Stability against breakup of charges (+3, +3, −2, −2, −2) of masses (5, 2, 1, 1, 1)

Five point charges move in continuous three-dimensional space, with H = Σ pᵢ²/2mᵢ + Σᵢ<ⱼ qᵢqⱼ/rᵢⱼ and ħ = 1. Particles 1 to 5 have charges +3, +3, −2, −2, −2 and masses 5, 2, 1, 1, 1. E is the bottom of the spectrum, at zero total momentum. No exclusion principle is imposed, as if identical particles were bosons or all had different internal states. Labels such as 13 name groups of particles. Is there a bound state, and by how much?

All bounds are rounded outwards (lower ones down, upper ones up). Percentages come from the printed numbers and, except the first trial function's, are rounded down.

By the HVZ theorem the continuum starts at the lowest breakup into two fragments. A trial energy proves binding only against lower bounds on those. A fragment with no attraction counts as 0, and a pair with attraction −g/r and ν = 1/mᵢ + 1/mⱼ has −g²/(2ν). Triples are bounded below by a verified local energy (Barta) or by their pairs, and quadruples by a splitting into triples. Upper bounds come from Gaussians or from their own breakups. Rounded outwards:
13, 14, 15: g = 6, ν = 1.2, energy −15
23, 24, 25: g = 6, ν = 1.5, energy −12
123, 124, 125: [−15.026, −15.000], not shown to be below its pair 13
134, 135, 145: [−19.455, −19.402], at least 29% below its pair 13
234, 235, 245: [−15.576, −15.533], at least 29% below its pair 23
1234, 1235, 1245: [−29.766, −27.000]
1345: [−22.535, −19.402]
2345: [−18.031, −15.533]

The breakups, up to symmetry, are:
fragments | their charges | energy
134 + 25 | −1, +1 | [−31.455, −31.402]
234 + 15 | −1, +1 | [−30.576, −30.533]
1234 + 5 | +2, −2 | [−29.766, −27.000]
1345 + 2 | −3, +3 | [−22.535, −19.402]
2345 + 1 | −3, +3 | [−18.031, −15.533]
123 + 45 | +4, −4 | [−15.026, −15.000]
345 + 12 | −6, +6 | 0
The lowest is 134 + 25. If the lowest breakup has oppositely charged fragments, their 1/r tail binds them. Here every breakup is of that type. So the system is bound whatever a trial function gives.

A first trial function is exp(−Σ aᵢⱼrᵢⱼ²), with a₁₃ = a₁₄ = a₁₅ = 2.7, a₂₃ = a₂₄ = a₂₅ = 1.3 and the rest zero. Its kinetic energy is (3/2)Σaν ≈ (3/2)(3 × 2.7 × 1.2 + 3 × 1.3 × 1.5) ≈ 23.4. Each ⟨1/r⟩ is √(8/(πΩ)), where Ω is the pair's resistance in a network of conductances aᵢⱼ: Ω₁₂ = 0.3799, Ω₁₃ = Ω₁₄ = Ω₁₅ = 0.2901, Ω₂₃ = Ω₂₄ = Ω₂₅ = 0.4231, Ω₃₄ = Ω₃₅ = Ω₄₅ = 0.5000. The potential energy is 9 × 2.589 − 18 × 2.963 − 18 × 2.453 + 12 × 2.257 ≈ −47.1. The total, about −23.7, is 25% short of −31.455.

Sums of such Gaussians, symmetrized and with every aᵢⱼ locally optimized as a random search adds terms, under a growing cap on their widths, give in ball arithmetic the upper bounds U. Margins are relative, and rounded down.
Gaussians | U | margin below −31.455 | below −31.402 (no proof) | seconds
1 | −29.6 | −5.90% | −5.74% | 0.02
4 | −33.9 | 7.77% | 7.95% | 0.1
12 | −35.1 | 11.5% | 11.7% | 0.7
35 | −35.468 | 12.7% | 12.9% | 2.5
100 | −35.524 | 12.9% | 13.1% | 8.9
300 | −35.532 | 12.9% | 13.1% | 44

U first passes −31.455 with four Gaussians. The system is bound, by at least 4.07. A separate splitting of H into triples gives E ≥ −47.81, so the binding energy is at most 16.5.

In the last trial state (⟨1/r⟩ is rounded so as to raise the energy, and ⟨r⟩ is uncertified):
pairs | qᵢqⱼ | ⟨1/r⟩ | ⟨r⟩ | ⟨r⟩ of the pair alone
12 | +9 | 2.1923 | 0.548 | –
13, 14, 15 | −6 | 3.5005 | 0.449 | 0.300
23, 24, 25 | −6 | 2.9795 | 0.503 | 0.375
34, 35, 45 | +4 | 2.1538 | 0.609 | –